Sturmian bounds for H₆⁵⁺ as a piece of the face-centred cubic lattice

Nuclei 1–6, each of charge 1, are fixed at (0,1,0), (1,0,0), (1,1,1), (2,1,0), (2,2,1) and (3,1,1), in units of 3/√2. An electron in ℝ³, at distances r₁, …, r₆ from them, has H = −½Δ − 1/r₁ − … − 1/r₆ in atomic units. We enclose its ground energy E.

Bounds are rounded outwards (lower ones down, upper ones up), and the ratios Mv/v up for E's lower bound and down for its upper one. Gaps and percentages of −E come from the printed bounds.

The point group Ci makes the sites within {1,6}, {2,5} and {3,4} equivalent. The table gives the distances Rᵢⱼ, the potential of the other charges Zⱼ, and ⟨H⟩ (rounded up) in each nucleus's own 1s orbital. Distances, overlaps and matrices are shown rounded, but used unrounded.
site | to 1 | to 2 | to 3 | to 4 | to 5 | to 6 | Σ Zⱼ/Rᵢⱼ | 1s energy
1 | 0 | 3 | 3 | 4.24 | 5.20 | 6.71 | 1.24 | −1.73
2 | 3 | 0 | 3 | 3 | 5.20 | 5.20 | 1.38 | −1.87
3 | 3 | 3 | 0 | 3 | 3 | 4.24 | 1.57 | −2.05
Site 3 gives E ≤ −2.05, and merging all 6 units of charge gives E ≥ −18.

In the inner product of −½Δ + k²/2, k/rᵢ = Σₙ Pᵢₙ/n, where Pᵢₙ projects on the n² Sturmians of shell n about site i (hydrogen orbitals, all with exponent k). So H ≥ −k²/2 exactly when K = Σ ZᵢPᵢₙ/n is at most k (Birman–Schwinger). Past shell N, replacing 1/n by 1/(N+1) raises K and gives a lower bound on E, while replacing it by 0 gives an upper bound. As Σₙ Pᵢₙ = 1, either leaves a finite matrix.

For N = 1, K ≤ 3 + ½Σ ZᵢPᵢ₁, and that sum's nonzero eigenvalues are those of Mᵢⱼ = S(Rᵢⱼ)Zⱼ, with the overlap S(R) = (1+kR)e^(−kR). For a positive v, the top one lies between the least and greatest (Mv)ᵢ/vᵢ (Collatz–Wielandt). At k = 3.55, S(3) = 0.00028 and the rest are under 0.0005. With v = 1 the greatest ratio is 1.002. So K ≤ 3 + 1.002/2 ≤ 3.55, and E ≥ −6.30125.
For the upper bound, K ≥ Σ ZᵢPᵢ₁. At k = 1.3, S(3) = 0.099, S(4.24) = 0.026, S(5.20) = 0.0090 and S(6.71) = 0.0016. Here are M, with its columns summed over equivalent sites, and a v:
M | 1,6 | 2,5 | 3,4 | v | Mv/v
1 | 1.002 | 0.108 | 0.125 | 2 | 1.414
2 | 0.108 | 1.009 | 0.198 | 3 | 1.345
3 | 0.125 | 0.198 | 1.099 | 4 | 1.310
So K reaches 1.310 ≥ 1.3, and E ≤ −0.845.

More shells, with k tuned, give these bounds in interval arithmetic. Only functions invariant under Ci are needed, as the ground state is positive.
N | functions | tail 6/(N+1) | lower | upper | gap/(−E) | time
1 | 3 | 3 | −6.13 | −0.87 | 235% | 30 ms
2 | 15 | 2 | −3.58 | −1.24 | 104% | 40 ms
3 | 42 | 3/2 | −2.65 | −1.65 | 45% | 40 ms
4 | 90 | 6/5 | −2.37 | −1.95 | 19% | 50 ms
6 | 273 | 6/7 | −2.270 | −2.200 | 3.1% | 0.1 s
8 | 612 | 2/3 | −2.255 | −2.229 | 1.2% | 0.5 s
12 | 1950 | 6/13 | −2.2480 | −2.2406 | 0.33% | 7.5 s
From N = 8 to 12 the gap falls like N^−3.1. The upper bound passes site 3's −2.05 by N = 6. An uncertified Ritz calculation in 294 Gaussians gives −2.2451.

A cut only misprices the weight beyond it. Here, uncertified, are the N = 12 trial state's weights ⟨Pᵢₙ⟩ in percent, the Gaussians' ⟨1/rᵢ⟩ = −∂E/∂Zᵢ, and the same derivative of the N = 2 lower bound.
site | n=1 | 2 | 3 | 4 | 5 | 6 | n>6 | ⟨1/rᵢ⟩ | at N=2
1 | 1.5 | 4.7 | 14.3 | 26.9 | 26.7 | 14.0 | 11.9 | 0.308 | 1.02
2 | 5.7 | 11.6 | 23.1 | 29.6 | 18.7 | 5.7 | 5.6 | 0.403 | 1.16
3 | 22.9 | 25.0 | 24.5 | 17.7 | 5.9 | 1.2 | 2.8 | 0.630 | 1.33
So ⟨−½Δ⟩ ≈ −2.245 + 2×0.308 + 2×0.403 + 2×0.630 ≈ 0.44. Cutting only some sites from 8 shells to 2 drops the lower bound from −2.255 to −2.609 for {1,6} (16% of −E), −2.505 for {2,5} (11%) and −2.384 for {3,4} (5.8%).

Multiplying every length by t, at N = 8, with the nuclear repulsion U ≥ 4.197/t:
t | E | gap/(−E) | E + U at least
0.25 | [−6.3548, −6.3476] | 0.11% | 10.4
0.5 | [−3.881, −3.868] | 0.34% | 4.51
0.75 | [−2.834, −2.816] | 0.64% | 2.76
1 | [−2.255, −2.229] | 1.2% | 1.94
1.25 | [−1.892, −1.853] | 2.1% | 1.46
1.5 | [−1.651, −1.591] | 3.8% | 1.14
2 | [−1.38, −1.24] | 11% | 0.718